Building a superpotential for a Coulomb potential with core polarization, one function at a time

In the continuum in three dimensions, H = −½∇² + V(r) in atomic units, with V(r) = −1/r − 10/(r² + 4)². Bound the lowest level E with ℓ = 2 and with ℓ = 4 by factorizing H. Errors are relative to the binding energy.

Bounds are rounded outwards (lower ones down, upper ones up). Errors come from the printed numbers, unless stated otherwise.

For ℓ = 2 and any φ(r), let A = d/dr − 3/r + φ. On reduced radial functions H = ½A†A + L, where L = V + ½(φ′ + 6φ/r − φ²), so E ≥ inf L (Barta), as A†A ≥ 0. If the solution of Au = 0 has a finite norm and energy, it gives the upper bound ⟨L⟩. Maximizing inf L is a convex problem. Of 27 candidate terms, each step adds the one that does best and can be rounded and proved in interval arithmetic, with near ties going to the shorter formula. A few of the others, picked by rank, are compared with it, using unrounded and uncertified optima. The tables give each step's bounds, L at a few radii, and the time to round and prove the lower bound. Errors are measured from the middle of the node count's interval.

1. Alone, 1/(20 + r) leaves an error of 7.4%. Using e^(−0.05r) instead would make it 1.5 times as large, and using 1/√r instead would make it 2.2 times as large. With φ = 10.7/(20 + r), L = −1/r + 32.1/(r(20 + r)) − 62.595/(20 + r)² − 10/(4 + r²)² ≥ −0.064, tightest at r ≈ 8.8. Here u = r³ (20 + r)^(−10.7).
2. Adding r e^(−0.2r) removes 70% of the error. That gain would be 86% as large with r/(25 + r²), 5.5% with 1/r and 2.4% with 1/(2 + r). With φ = 15/(20 + r) − 0.094r e^(−0.2r), L = −1/r − 0.329e^(−0.2r) + 0.0094r e^(−0.2r) − 0.004418r²e^(−0.4r) + 45/(r(20 + r)) + 1.41r e^(−0.2r)/(20 + r) − 120/(20 + r)² − 10/(4 + r²)² ≥ −0.0609, tightest at r ≈ 7.1 and 14. Here u = r³ (20 + r)⁻¹⁵ exp(−2.35e^(−0.2r) − 0.47r e^(−0.2r)).
3. Adding r e^(−0.5r) removes 80% of the error. That gain would be 98% as large with r/√(100 + r²), 96% with 1/(10 + r) and under 1% with 1/r. With φ = 14.3/(20 + r) − 0.0811r e^(−0.2r) − 0.0465r e^(−0.5r), φ′ = −14.3/(20 + r)² + 0.01622(r − 5)e^(−0.2r) + 0.02325(r − 2)e^(−0.5r) and L ≥ −0.05984, tightest at r ≈ 2.7, 6.3 and 12.

A validated node count gives −0.0595713 < E < −0.0595712.
step | lower | error | upper | error | L(3) | L(5.7) | L(9) | L(13) | L(20) | time
1 | −0.064 | 7.4% | −0.05883 | 1.2% | −0.0456 | −0.0586 | −0.0639 | −0.0599 | −0.0491 | 30 ms
2 | −0.0609 | 2.2% | −0.05943 | 0.24% | −0.0433 | −0.0602 | −0.0606 | −0.0608 | −0.0591 | 60 ms
3 | −0.05984 | 0.45% | −0.059545 | 0.044% | −0.05971 | −0.05982 | −0.05977 | −0.05979 | −0.05684 | 0.1 s

Refitting without one term multiplies the final unrounded error by ∞ (1/(20 + r)), 17 (r e^(−0.2r)) and 4.9 (r e^(−0.5r)). At step 3 the dual optimum (uncertified), the lowest-energy distribution that these terms can't rule out, puts probabilities 0.0296, 0.3963 and 0.5741 at r ≈ 2.743, 5.970 and 12.14. Its ⟨r⟩ ≈ 9.42 and ⟨V⟩ ≈ −0.129 compare with the true 9.51 and −0.130.

For ℓ = 4, L = V + ½(φ′ + 10φ/r − φ²).

1. Alone, 1/(50 + r) leaves an error of 6.7%. Using e^(−0.01r) instead would make it 1.2 times as large, and using 1/√r instead would make it 1.6 times as large. With φ = 15/(50 + r), L = −1/r + 75/(r(50 + r)) − 10/(4 + r²)² − 120/(50 + r)² ≥ −0.0214, tightest at r ≈ 24. Here u = r⁵ (50 + r)⁻¹⁵.
2. Adding r e^(−0.0025r²) removes 73% of the error. That gain would be 51% as large with r/(25 + r²). With φ = 17.7/(50 + r) − 0.0062r e^(−0.0025r²), L = −1/r − 0.0341e^(−0.0025r²) + 0.0000155r²e^(−0.0025r²) − 0.00001922r²e^(−0.005r²) + 88.5/(r(50 + r)) + 0.10974r e^(−0.0025r²)/(50 + r) − 10/(4 + r²)² − 165.495/(50 + r)² ≥ −0.02041, tightest at r ≈ 19 and 34. Here u = r⁵ (50 + r)^(−17.7) exp(−1.24e^(−0.0025r²)).
3. Adding r/(25 + r²) removes 53% of the error. That gain would be 86% as large with e^(−0.02r). With φ = 19.9/(50 + r) − 0.0035r e^(−0.0025r²) − 1.24r/(25 + r²), φ′ = −19.9/(50 + r)² + 0.0000175(r² − 200)e^(−0.0025r²) + 1.24(5 + r)(r − 5)/(25 + r²)² and L ≥ −0.02022, tightest at r ≈ 16 and 31.

A validated node count gives −0.0200495 < E < −0.0200494.
step | lower | error | upper | error | L(10) | L(19) | L(27) | L(36) | L(50) | time
1 | −0.0214 | 6.7% | −0.01966 | 1.9% | −0.0093 | −0.0207 | −0.0212 | −0.0198 | −0.0170 | 30 ms
2 | −0.02041 | 1.8% | −0.019993 | 0.28% | −0.01167 | −0.02041 | −0.02023 | −0.02036 | −0.01874 | 80 ms
3 | −0.02022 | 0.85% | −0.020012 | 0.19% | −0.01984 | −0.02017 | −0.02016 | −0.02010 | −0.01846 | 0.1 s

At step 3 the dual optimum (uncertified), the lowest-energy distribution that these terms can't rule out, puts probabilities 0.0010, 0.2495 and 0.7495 at r ≈ 5.72, 16.3 and 30.9. Its ⟨r⟩ ≈ 27.2 and ⟨V⟩ ≈ −0.0398 compare with the true 27.4 and −0.0402.

These factorizations alone put the excitation energy between 0.03932 and 0.03983.